An angle-dependent inverse-square term in three dimensions

(a) In polar coordinates in three dimensions, let K = −∇² + 16r² + V(θ)/r² with V = 4 cos θ − 2 cos³θ (ħ²/2m = 1). Decide whether K is bounded below on states with L_z = 1, and if so enclose its lowest energy E₀ there.
(b) As in (a), with V = 4 cos θ − 4 cos³θ.
(c) As in (a), with V = 4 cos θ − 16 cos³θ.

Bounds are rounded outwards (lower ones down, upper ones up). Gaps and percentages come from the rounded numbers as printed.

(a) Let Λ be the lowest level with L_z = 1 of the angular operator H = L² + V. The radial problem has Λ/r², so by Hardy's inequality K is bounded below in this sector if Λ > −1/4, and not if Λ < −1/4. Writing ψ = f(θ) sin θ e^(iϕ) turns H into −Δ + V on f, where Δf = f″ + 3f′ cot θ, with weight sin³θ, and V gains the constant 2. With c = cos θ ∈ [−1, 1] and the constant 2 included, V = −2c³ + 4c + 2.

For real W(θ), integrating ‖f′ + Wf‖² by parts gives H = A†A + U, with A = d/dθ + W and U = V + div W − W², where div W = W′ + 3W cot θ. As A†A ≥ 0, Λ ≥ inf U, and a number lies under U if the difference can be written with no negative term. With W = (bc² + a) sin θ, U = b²c⁶ + (2ab − b²)c⁴ + (6b − 2)c³ + (a² − 2ab)c² + (4a − 2b + 4)c + 2 − a², and inf U is largest near a = −0.719 and b = 0.359. For W = (8c²/25 − 18/25) sin θ,
  div W = 48c³/25 − 88c/25 and W² = −64c⁶/625 + 352c⁴/625 − 612c²/625 + 324/625
  U = 64c⁶/625 − 352c⁴/625 − 2c³/25 + 612c²/625 + 12c/25 + 926/625
  U − 71/50 = (c + 1/4)²[(64/625)c²(c − 1/4)² + (c + 1)(466/625 − 344c/625) + 47/300] + (1/75)(c + 5/8)² ≥ 0
so Λ ≥ 71/50 = 1.42.

Take f = 1 − 3c/4 + c²/4, so that f′ = (3/4 − c/2) sin θ. Averaging over the normalized measure, ⟨cⁿ⁺²⟩/⟨cⁿ⟩ = (n + 1)/(n + 5) and odd moments vanish, so ⟨c²⟩ = 1/5, ⟨c⁴⟩ = 3/35 and ⟨c⁶⟩ = 1/21. Then
  norm = ⟨c⁴/16 − 3c³/8 + 17c²/16 − 3c/2 + 1⟩ = 3/560 + 17/80 + 1 = 341/280
  kinetic = ⟨−c⁴/4 + 3c³/4 − 5c²/16 − 3c/4 + 9/16⟩ = −3/140 − 1/16 + 9/16 = 67/140
  potential = ⟨−c⁷/8 + 3c⁶/4 − 15c⁵/8 + 13c⁴/8 + 3c³/2 − 31c²/8 + c + 2⟩ = 1/28 + 39/280 − 31/40 + 2 = 7/5
and Λ ≤ (67/140 + 7/5)/(341/280) = 526/341 < 1.543.

So K is bounded below in this sector. Its Friedrichs extension has E₀ = 8(1 + √(Λ + 1/4)), which increases with Λ: E₀ ≥ 8(1 + √(167/100)) = 8 + 4√167/5 > 18.338 and E₀ ≤ 8(1 + √(2445/1364)) = 8 + 4√833745/341 < 18.711.

So 18.338 ≤ E₀ ≤ 18.711, a gap of 2.0% of E₀ itself. Numerically (uncertified) E₀ ≈ 18.7017. On the same scale the lower bound misses it by 1.9%, and the upper by 0.050%.

(b) With c = cos θ ∈ [−1, 1] and the constant 2 included, V = −4c³ + 4c + 2.

With W = (bc² + a) sin θ, U = b²c⁶ + (2ab − b²)c⁴ + (6b − 4)c³ + (a² − 2ab)c² + (4a − 2b + 4)c + 2 − a², and inf U is largest near a = −0.576 and b = 0.666. For W = (16c²/25 − 14/25) sin θ,
  div W = 96c³/25 − 88c/25 and W² = −256c⁶/625 + 704c⁴/625 − 644c²/625 + 196/625
  U = 256c⁶/625 − 704c⁴/625 − 4c³/25 + 644c²/625 + 12c/25 + 1054/625
  U − 13/8 = (c + 1/4)²[(c + 1)[(1 − c)[(c + 1)(384/625 − 256c/625) + 16/625] + 108/625] + 59/625] + (7c/2500 + 47/10000) ≥ 0
so Λ ≥ 13/8 > 1.62.

Take f = 1 − c/2, so that f′ = (1/2) sin θ. Averaging over the normalized measure, ⟨cⁿ⁺²⟩/⟨cⁿ⟩ = (n + 1)/(n + 5) and odd moments vanish, so ⟨c²⟩ = 1/5 and ⟨c⁴⟩ = 3/35. Then
  norm = ⟨c²/4 − c + 1⟩ = 1/20 + 1 = 21/20
  kinetic = ⟨−c²/4 + 1/4⟩ = −1/20 + 1/4 = 1/5
  potential = ⟨−c⁵ + 4c⁴ − 3c³ − 7c²/2 + 2c + 2⟩ = 12/35 − 7/10 + 2 = 23/14
and Λ ≤ (1/5 + 23/14)/(21/20) = 86/49 < 1.76.

So K is bounded below in this sector. Its Friedrichs extension has E₀ = 8(1 + √(Λ + 1/4)), which increases with Λ: E₀ ≥ 8(1 + √(15/8)) = 8 + 2√30 > 18.95 and E₀ ≤ 8(1 + √(393/196)) = 8 + 4√393/7 < 19.33.

So 18.95 ≤ E₀ ≤ 19.33, a gap of 2.0% of E₀ itself. Numerically (uncertified) E₀ ≈ 19.293. On the same scale the lower bound misses it by 1.8%, and the upper by 0.19%.

(c) With c = cos θ ∈ [−1, 1] and the constant 2 included, V = −16c³ + 4c + 2.

With W = (bc² + ac) sin θ, U = b²c⁶ + 2abc⁵ + (a² − b²)c⁴ + (−2ab + 6b − 16)c³ + (5a − a²)c² + (4 − 2b)c + 2 − a, and inf U is largest near a = 1.27 and b = 1.82. For W = (2c² + 4c/3) sin θ,
  div W = 12c³ + 20c²/3 − 4c − 4/3 and W² = −4c⁶ − 16c⁵/3 + 20c⁴/9 + 16c³/3 + 16c²/9
  U = 4c⁶ + 16c⁵/3 − 20c⁴/9 − 28c³/3 + 44c²/9 + 2/3
  U − 2/3 = 4c⁶ + 16c⁵/3 − 20c⁴/9 − 28c³/3 + 44c²/9 = c²(c − 2/3)²[4(c + 4/3)² + 19/9] + c²(c − 8/9)² ≥ 0
so Λ ≥ 2/3 > 0.6.

Take f = 1 + c, so that f′ = −sin θ. Averaging over the normalized measure, ⟨cⁿ⁺²⟩/⟨cⁿ⟩ = (n + 1)/(n + 5) and odd moments vanish, so ⟨c²⟩ = 1/5 and ⟨c⁴⟩ = 3/35. Then
  norm = ⟨c² + 2c + 1⟩ = 1/5 + 1 = 6/5
  kinetic = ⟨−c² + 1⟩ = −1/5 + 1 = 4/5
  potential = ⟨−16c⁵ − 32c⁴ − 12c³ + 10c² + 8c + 2⟩ = −96/35 + 2 + 2 = 44/35
and Λ ≤ (4/5 + 44/35)/(6/5) = 12/7 < 1.8.

So K is bounded below in this sector. Its Friedrichs extension has E₀ = 8(1 + √(Λ + 1/4)), which increases with Λ: E₀ ≥ 8(1 + √(11/12)) = 8 + 4√33/3 > 15.6 and E₀ ≤ 8(1 + √(55/28)) = 8 + 4√385/7 < 19.3.

So 15.6 ≤ E₀ ≤ 19.3, a gap of 21% of E₀ itself. Numerically (uncertified) E₀ ≈ 17.88. On the same scale the lower bound misses it by 13%, and the upper by 7.9%.